Hydrogen near a hard hyperbolic hollow

Let r₁ and r₂ be the distances from z = −2 and z = 2 on the axis. An electron is kept to r₁ − r₂ > 2, with ψ = 0 on the boundary and H = −½∇² − 1/r₂, in atomic units. Enclose E, the lowest level with L_z = 0, in the 3D continuum.

Bounds are rounded outwards (lower ones down, upper ones up), as are the least and greatest ratios before they are added. Gaps come from the printed numbers.

Removing the wall gives E ≥ −1/2.

With ξ, η = (r₁ ± r₂)/4 and ψ = f(ξ)g(η), 2r₁r₂(H − ε)ψ/ψ = α(ξ) + β(η), where
  αf = (1 − ξ²)f″ − 2ξf′ − (8εξ² + 4ξ)f,
  βg = (η² − 1)g″ + 2ηg′ + (8εη² − 4η)g.
For positive f and g that vanish at the wall, min α + min β ≥ 0 proves E ≥ ε, and max α + max β ≤ 0 proves E ≤ ε, since (H − ε)ψ/ψ then has one sign (Barta). Write ε = −p²/8. Put t = (ξ − 1)/(ξ + 1) in f and η = 1 − ½t in g, with derivatives in t from now on. The form f = e^(−pξ)(ξ + 1)^σ u(t), with σ = 2/p − 1, keeps α bounded. When a quotient's numerator and denominator are expanded in t^j(1 − t)^(n − j), it is a weighted mean of the ratios of their coefficients.

At p = 1.38:
  4761αu = −(4761t − 9522t² + 4761t³)u″ − (4761 − 31524.72t + 483t²)u′ + (1024.2084 − 961t)u,
  u = 23 + t,
  α = (18795.7932 + 10445.9284t − 1444t²)/[4761(23 + t)],
  with ratios 18795.7932/109503 ≈ 0.172, 48037.5148/223767 ≈ 0.215, 27797.7216/114264 ≈ 0.243.
  βg = −(4t − t²)g″ − (4 − 2t)g′ − (5.9044 − 3.9044t + 0.4761t²)g, and a finite β needs g″(1) = −(2/3)g′(1),
  g = (1 − t)(71 − 31t + 9t² − t³) = 71 − 102t + 40t² − 10t³ + t⁴,
  β = (−11.2124 + 24.2488t − 43.9791t² + 35.8031t³ − 8.1893t⁴ + 0.4761t⁵)/(71 − 31t + 9t² − t³),
  with ratios −11.2124/71 ≈ −0.158, −31.8132/324 ≈ −0.098, −59.1079/595 ≈ −0.099, −62.7654/550 ≈ −0.114, −27.5872/256 ≈ −0.108, −2.8528/48 ≈ −0.059.
Since 0.17 − 0.16 > 0, E ≥ −0.2381.

At p = 1.35:
  729αu = −(729t − 1458t² + 729t³)u″ − (729 − 4692.6t + 27t²)u′ + (29.9025 − 169t)u,
  u = 24 + t,
  α = (−11.34 + 666.5025t − 196t²)/[729(24 + t)],
  with ratios −11.34/17496 ≈ −0.0006, 643.8225/35721 ≈ 0.0180, 459.1625/18225 ≈ 0.0252.
  βg = −(4t − t²)g″ − (4 − 2t)g′ − (5.8225 − 3.8225t + 0.455625t²)g,
  g = (1 − t)(71 − 31t + 9t² − t³) = 71 − 102t + 40t² − 10t³ + t⁴,
  β = (−5.3975 + 15.895t − 39.249375t² + 34.349375t³ − 7.923125t⁴ + 0.455625t⁵)/(71 − 31t + 9t² − t³),
  with ratios −5.3975/71 ≈ −0.0760, −11.0925/324 ≈ −0.0342, −29.644375/595 ≈ −0.0498, −42.00375/550 ≈ −0.0764, −20.38/256 ≈ −0.0796, −1.87/48 ≈ −0.0390.
Since 0.026 − 0.034 < 0, E ≤ −0.2278.

Polynomials fitted to flatten α and β do better, and are checked exactly. Numerical solutions guide the fits and each ε. The ranges are taken at ε ≈ E, and gaps are relative to the free level's binding 1/2.
degree | range of α | range of β | lower | upper | relative gap | seconds
2 | 1.3e-4 | 3.1 | −0.36 | −0.07 | 0.58 | 0.2
3 | 7.9e-6 | 0.24 | −0.248 | −0.223 | 0.050 | 0.1
4 | 6.9e-7 | 0.026 | −0.2342 | −0.2317 | 0.0050 | 0.1
6 | 1.0e-8 | 7.1e-5 | −0.2327372 | −0.2327306 | 1.3e-5 | 0.1
8 | 2.3e-10 | 3.0e-7 | −0.232733870 | −0.232733841 | 5.8e-8 | 0.2
α and β approach the separation constants 0.09172 and −0.09172 (uncertified).

Scaling the wall and both foci together:
nucleus's z | lower | upper
1.4 | −0.13298 | −0.13297
1.8 | −0.19630 | −0.19629
2 | −0.23274 | −0.23273
2.8 | −0.35519 | −0.35518